A lower bound from overlapping impurity models for a C₁₆H₁₂ hydrocarbon with three hexagons in the Hubbard model

The molecule is C₁₆H₁₂, with the SMILES C=C1C(=C)C2=CC=CC=C2C2=CC=CC=C12. Its 16 carbons, numbered in that order, have one π orbital each, and the 18 bonds are 1–2–3–4, 5–6–…–16, 2–16, 3–5, 5–10 and 11–16. The Hamiltonian is H = −t Σ hᵢⱼ + U Σ nᵢ↑nᵢ↓, where hᵢⱼ = Σσ (c†ᵢσ cⱼσ + h.c.) hops along a bond. Here t = 1 and U = 1.5, so energies are in units of t.

We bound E₀, the lowest energy of this finite lattice model with 16 π electrons, by writing H as small impurity models plus free electrons.

Bounds are rounded outwards (lower ones down, upper ones up). Gaps and their percentages come from the printed numbers.

The Hückel levels are ±2.501, ±1.966, ±1.770, ±1.312, ±1.224, ±0.837, ±0.805 and ±0.425, so 16 free electrons close a shell below a gap of 0.850. The best determinant found gives −15.679 and a matrix-product state of bond dimension 320 gives E₀ ≤ −16.315. The difference, 0.636, serves as the correlation energy.

Let P be the spin-summed density matrix of free electrons at a temperature τ. For τ = 0.3, the best of seven tried for single atoms, the chemical potential is 0.00 and the occupations, each rounded from its full value, are over 1.99 (×2), 1.99, 1.98, 1.97, 1.88, 1.87, 1.61, 0.39, 0.13, 0.12, 0.03, 0.02, 0.01 and under 0.01 (×2). In P, atom i is tied to just one other orbital, its bath fᵢ ∝ Σ Pᵢⱼcⱼ over j ≠ i. Since 1.5n↑n↓ = 0.75(n − 1)² + 0.75(n − 1), we take from H, for each atom, the two-orbital piece 0.75(nᵢ − 1)² − vΣσ(c†ᵢσfᵢσ + h.c.), with fᵢ normalized. What remains has no interaction, and the lowest energies of all the parts add up to a lower bound, although the fᵢ overlap. A piece's lowest energy is 0.375 − √(0.140625 + 4v²). Below, fᵢ is row i of 100P, rounded and without its smallest entries, for the first of the equivalent atoms; v is tuned; and the slack is the piece's mean in the symmetry-averaged trial state less its bound.

atoms | fᵢ ∝ | v | energy ≥ | slack
1, 4 | 71c₂ − 22c₄ − 16c₁₅ − 11c₁₁ + 9c₁₃ − 6c₅ + 5c₉ | 0.21 | −0.1881 | 0.053
2, 3 | 71c₁ + 44c₁₆ + 43c₃ − 11c₁₀ − 7c₁₄ − 6c₆ + 5c₈ | 0.5 | −0.6931 | 0.039
5, 16 | 58c₆ + 52c₁₀ + 44c₃ − 23c₈ − 13c₁₆ − 9c₁₂ + 7c₁₄ − 6c₁ | 0.41 | −0.5267 | 0.046
6, 15 | 65c₇ + 58c₅ − 27c₉ − 16c₄ − 6c₂ | 0.48 | −0.6557 | 0.027
7, 14 | 65c₆ + 62c₈ − 23c₁₀ − 7c₃ + 7c₁₂ + 7c₁₆ − 5c₁₄ | 0.38 | −0.4725 | 0.038
8, 13 | 66c₉ + 62c₇ − 23c₅ + 9c₄ − 8c₁₁ + 5c₂ | 0.42 | −0.5450 | 0.034
9, 12 | 66c₈ + 58c₁₀ − 27c₆ − 12c₁₂ − 9c₁₆ + 7c₁₄ + 5c₁ | 0.42 | −0.5450 | 0.032
10, 11 | 58c₉ + 52c₅ + 44c₁₁ − 23c₇ − 11c₂ − 11c₄ − 8c₁₃ | 0.37 | −0.4546 | 0.052

The 16 pieces add up to at least −8.1614. H's one-body matrix less theirs has eigenvalues e = ±1.606, ±1.066, ±0.890, ±0.498, ±0.385, ±0.058, ±0.017 and ±0.001, and the remainder is Σ e(n − 1) over those orbitals. With 16 electrons Σ e(n − 1) is at least −9.042, so E₀ ≥ −9.042 − 8.1614 = −17.2034. The 16 pieces' slacks add up to 0.642, which is 72% of the 0.8884 between this and the upper bound. The pieces take so much hopping that the gap at the Fermi level shrinks from 0.850 to almost nothing in the remainder.

With P unrounded, τ sets how far the baths reach. A piece can also be a bond with its baths (orthogonalized to it and each other), any one-body terms and tuned shares of U. Each bound is found and verified in about 0.1 s for atoms and 0.7 s for bonds, and gaps are shares of the correlation energy.

τ | neighbours' share of Σ Pᵢⱼ², i ≠ j | E₀ ≥ from 16 atoms | gap | E₀ ≥ from 18 bonds | gap
0.1 | 86% | −17.407 | 172% | −16.602 | 45%
0.2 | 88% | −17.284 | 152% | −16.619 | 48%
0.3 | 91% | −17.191 | 138% | −16.619 | 48%
0.5 | 95% | −17.193 | 138% | −16.616 | 47%
0.7 | 97% | −17.348 | 162% | −16.624 | 49%
1 | 99% | −17.616 | 205% | −16.681 | 58%
2 | 99.9% | −17.964 | 259% | −16.798 | 76%

At τ = 0.1, the 26 connected triples with their baths (up to six orbitals, 42 s) give E₀ ≥ −16.407, a gap of 14%. Without baths, the bounds and gaps are −21.680 (844%) for atoms, −20.066 (590%) for bonds, −18.343 (319%) for triples and −17.141 (130%) for connected sets of four. At best, −16.407 ≤ E₀ ≤ −16.315. At other U, the best of those temperatures give:

U | best determinant | E₀ ≤ | τ | E₀ ≥ from atoms | gap | τ | E₀ ≥ from bonds | gap
0.5 | −19.679 | −19.749 | 0.2 | −19.897 | 211% | 0.1 | −19.783 | 49%
1 | −17.679 | −17.961 | 0.3 | −18.431 | 167% | 0.1 | −18.090 | 46%
2 | −13.726 | −14.809 | 0.5 | −16.041 | 114% | 0.7 | −15.223 | 38%
4 | −8.288 | −10.166 | 1 | −12.489 | 124% | 1 | −10.915 | 40%
8 | −4.401 | −5.728 | 2 | −8.114 | 180% | 2 | −6.439 | 54%